14 spin-polarized electrons in a two-dimensional parabolic dot

N = 14 spin-polarized electrons have H = Σ½(pᵢ² + rᵢ²) + ΣV(rᵢⱼ) on ℝ², in oscillator units, with V = 4/r for each of 91 pair distances r. The ratio of the oscillator length to the effective Bohr radius is thus 4. E is the ground-state energy.

Bounds are rounded outwards (lower ones down, upper ones up), and the constants in the tangent bound in the safe direction. Gaps come from the printed numbers.

Filling shells gives 1 × 1 + 2 × 2 + 3 × 3 + 4 × 4 + 4 × 5 = 50 for V = 0, of which 49 is internal. Keeping fractions x of the internal kinetic energy and y of the trap leaves 49√(xy).

Tangent: convexity in r² gives 1/r ≥ 3/(2 × 4.1) − r²/(2 × 4.1³). Over 91 pairs that uses 14 × 4/4.1³ ≤ 0.81253 of the trap, so E ≥ 1 + 49√0.18747 + 546/4.1, at least 155.38.

Pairs: give them 0.2 of the kinetic energy and 0.84 of the trap, as 0.4p²/14 + 0.84r²/28 + 4/r each. Its levels are certified to be at least 1.5321 in odd states. So E ≥ 1 + 49√(0.8 × 0.16) + 91 × 1.5321 ≥ 157.95. Giving them everything, as Hall and Post do, yields 155.83.

Onsager: centre a countercharge 14 on the centre of mass, ρ = 0, with surface density ∝ √(5.45² − ρ²). In the plane its potential is at least 10.5π(1 − ρ²/59.405)/5.45, and its self-energy is 58.8π/5.45. Spreading each electron on a sphere of radius 5.45/√42 costs at most √42/5.45. As field energy is positive, ΣV + 0.81510 × ½Σρᵢ² ≥ 4 × (50.842 − 16.648) up to rounding, so E ≥ 1 + 49√0.18490 + 136.776, at least 158.84.

From above, average the C(5, 4) determinants of least quanta at internal frequency Ω. By relative quanta q, with 1/r in units of √(πΩ/2):
q | pairs | ⟨1/r⟩ | product
1 | 595/16 | 1/2 | 18.594
3 | 511/16 | 3/8 | 11.977
5 | 273/16 | 5/16 | 5.332
7 | 77/16 | 35/128 | 1.316
The sum is 37.219, so the energy is 1 + 24.5(Ω + 1/Ω) + 186.588√Ω, and Ω = 0.37 gives E ≤ 189.78.

Relative to the shift 189.78 − 50, the gaps are 25% for the tangent, 23% for pairs and 22% for Onsager, so 158.84 ≤ E ≤ 189.78.

For other N:
N | free | tangent point | tangent bound | radius | Onsager | Ω | upper
7 | 18 | 3.35 | 47.20 | 4.55 | 43.00 | 0.44 | 55.54
13 | 45 | 4.05 | 137.06 | 5.35 | 138.60 | 0.38 | 166.84
15 | 55 | 4.2 | 174.54 | 5.55 | 180.19 | 0.36 | 213.79
28 | 140 | 5.1 | 500.55 | 6.7 | 558.16 | 0.32 | 631.37